How small can Md¹³⁺ be?

The mendelevium ion Md¹³⁺ has 88 electrons and a fixed nucleus, with H = Σᵢ(−½∇ᵢ² − 101/rᵢ) + W (continuum, nonrelativistic, atomic units), where W sums 1/rᵢⱼ over 3828 pairs. What do bounds on energies prove about ⟨Σrᵢ⟩, ⟨Σrᵢ²⟩ and ⟨Σ1/rᵢ²⟩ in an exact ground state, of energy E?

Bounds are rounded outwards (lower ones down, upper ones up), as are the two percentages that pin ⟨Σ1/rᵢ²⟩. The gap and percentages come from the printed numbers.

The Hartree–Fock determinant [Xe] 4f¹⁴ 5d¹⁰ 5f⁹ 6s ⁷H° gives E ≤ −31983. So for an observable A and any number t, a lower bound L on H + tA gives, in the ground state, t⟨A⟩ ≥ L − E ≥ L + 31983. Smearing the 88 electrons to Gaussians of width s lowers their repulsion, and their difference from a screening charge (charges q shaped like exp(−r²/a²)) has a positive Coulomb energy. Dropping that square gives Onsager's inequality W ≥ Σᵢu(rᵢ) − D, with u(r) = maxₛ[Σq erf(r/√(a² + s²))/r − 1/(√(2π)s)] and D = ΣΣqq′/√(π(a² + a′²)). That leaves independent electrons, whose lowest levels we add up. At t = 0, (q, a) = (3.2, 0.019), (13, 0.069), (33.8, 0.2), (37.6, 0.58) gives D ≤ 11565.94 (the unrounded sum of self-energies near 215, 977, 2279, 972 and cross terms near 656, 607, 234, 2344, 944, 2337). At a few radii, with one term for each Gaussian and the smeared electron's self-energy last, adding the terms as rounded:

r | best s | u(r) | screened charge 101 − ru
0.01 | 0.011 | 154 + 209 + 190 + 73 − 36 = 590 | 95.1
0.03 | 0.016 | 97 + 195 + 189 + 73 − 25 = 529 | 85.1
0.1 | 0.034 | 32.0 + 121.4 + 173.8 + 72.3 − 11.7 = 387.8 | 62.2
0.3 | 0.082 | 10.7 + 43.3 + 107.1 + 66.6 − 4.9 = 222.8 | 34.2
1 | 0.30 | 3.20 + 13.00 + 33.80 + 36.46 − 1.33 = 85.13 | 15.9
3 | 1.2 | 1.07 + 4.33 + 11.26 + 12.52 − 0.33 = 28.85 | 14.5

Lower bounds on the filled levels of −½∇² − 101/r + u are 1s² −4526.30, 2s² −814.10, 2p⁶ −792.85, 3s² −220.24, 3p⁶ −209.06, 3d¹⁰ −187.56, 4s² −65.83, 4p⁶ −60.36, 4d¹⁰ −49.94, 4f¹⁴ −35.27, 5s² −21.47, 5p⁶ −19.15, 5d¹⁰ −14.92, 5f¹⁰ −9.62, so E ≥ −20898.58 − 11565.94 ≥ −32465. That gap, 482 or 1.5% of the upper bound's size, gets divided by t, so t can't be small, while a large t distorts the atom.

The virial theorem puts the kinetic energy at T ≤ 32465. Hardy's inequality gives ⟨Σ1/rᵢ²⟩ ≤ 8T ≤ 259720. Filling oscillator shells, 2 × 1.5 + 6 × 2.5 + 12 × 3.5 + 20 × 4.5 + 30 × 5.5 + 18 × 6.5 = 432, gives ⟨Σrᵢ²⟩ ≥ 432²/2T ≥ 2.8. Filling hydrogenic ones gives ⟨Σ1/rᵢ⟩ ≤ 2√((2/2 + 8/8 + 18/18 + 32/32 + 28/50)T) ≤ 770, so ⟨Σrᵢ⟩ ≥ 88²/770 ≥ 10.0. Adding tA to the one-electron potential, and refitting the screening, gives, around the best t:

A | t | L | ⟨A⟩
Σ1/rᵢ² | −0.015 | −33342 | ≤ 90600
Σ1/rᵢ² | −0.03 | −34355 | ≤ 79067
Σ1/rᵢ² | −0.07 | −38167 | ≤ 88343
Σ1/rᵢ² | 0.03 | −31000 | ≥ 32766
Σ1/rᵢ² | 0.07 | −29454 | ≥ 36128
Σ1/rᵢ² | 0.15 | −27167 | ≥ 32106
Σrᵢ | 70 | −30447 | ≥ 21.9
Σrᵢ | 150 | −28421 | ≥ 23.7
Σrᵢ | 300 | −24993 | ≥ 23.3
Σrᵢ² | 100 | −31142 | ≥ 8.4
Σrᵢ² | 200 | −30161 | ≥ 9.1
Σrᵢ² | 500 | −27919 | ≥ 8.1

With the term 200r², (q, a) = (2.2, 0.016), (9, 0.052), (24.3, 0.14), (52.3, 0.34) gives D ≤ 13951.09 and, per electron, the lower bounds 1s² −4477.48, 2s² −767.50, 2p⁶ −745.63, 3s² −177.31, 3p⁶ −165.93, 3d¹⁰ −143.91, 4s² −19.27, 4p⁶ −13.92, 4d¹⁰ −3.90, 4f¹⁴ 9.40, 5s² 48.88, 5p⁶ 51.50, 5d¹⁰ 56.02, 5f¹⁰ 60.64, so H + tA ≥ −16209.14 − 13951.09 ≥ −30161. Hence ⟨Σrᵢ²⟩ ≥ (−30161 + 31983)/200 ≥ 9.1.

With the term 150r, (q, a) = (2.4, 0.017), (9.5, 0.053), (27.8, 0.15), (48.1, 0.36) gives D ≤ 13915.23 and, per electron, the lower bounds 1s² −4471.61, 2s² −757.68, 2p⁶ −736.49, 3s² −160.08, 3p⁶ −149.35, 3d¹⁰ −128.96, 4s² 4.49, 4p⁶ 9.66, 4d¹⁰ 19.28, 4f¹⁴ 32.04, 5s² 69.96, 5p⁶ 72.54, 5d¹⁰ 77.10, 5f¹⁰ 82.32, so H + tA ≥ −14505.72 − 13915.23 ≥ −28421. Hence ⟨Σrᵢ⟩ ≥ (−28421 + 31983)/150 ≥ 23.7.

The term −0.03/r² lowers the effective l of s states to √(¼ − 0.06) − ½ = −0.064. Then (q, a) = (3.3, 0.018), (12.9, 0.067), (34.7, 0.2), (36.8, 0.59) gives D ≤ 11727.44 and, per electron, the lower bounds 1s² −5228.98, 2s² −886.57, 2p⁶ −809.79, 3s² −236.46, 3p⁶ −212.27, 3d¹⁰ −188.24, 4s² −70.31, 4p⁶ −61.17, 4d¹⁰ −50.04, 4f¹⁴ −35.07, 5s² −22.83, 5p⁶ −19.44, 5d¹⁰ −15.01, 6s² −9.67, 5f⁸ −9.64, so H + tA ≥ −22626.66 − 11727.44 ≥ −34355. Hence ⟨Σ1/rᵢ²⟩ ≤ (−34355 + 31983)/(−0.03) ≤ 79067.

For comparison, per electron in the determinant's (not canonical) orbitals:

subshell | ⟨1/r²⟩ | ⟨r⟩ | ⟨r²⟩
1s | 20214 | 0.0150 | 0.000299
2s | 2311 | 0.0624 | 0.00455
2p | 772 | 0.0525 | 0.00333
3s | 551 | 0.154 | 0.0270
3p | 185 | 0.146 | 0.0245
3d | 109 | 0.126 | 0.0184
4s | 157 | 0.323 | 0.117
4p | 52.4 | 0.321 | 0.116
4d | 29.8 | 0.314 | 0.113
4f | 18.9 | 0.294 | 0.100
5s | 43.3 | 0.647 | 0.466
5p | 14.2 | 0.668 | 0.498
5d | 7.47 | 0.717 | 0.578
5f | 3.75 | 0.843 | 0.813
6s | 11.4 | 1.27 | 1.79
sum over all 88 | 54467 | 34.1 | 22.7

So ⟨Σ1/rᵢ²⟩, of which 1s supplies 74%, is pinned between 66% and 146% of the determinant's value. The bound on ⟨Σrᵢ⟩ reaches 70% (from T alone, 29%), and that on ⟨Σrᵢ²⟩, of which 5f supplies 32%, reaches 40% (from T alone, 12%). Neither gets an upper bound, since for t < 0 the energy is unbounded below.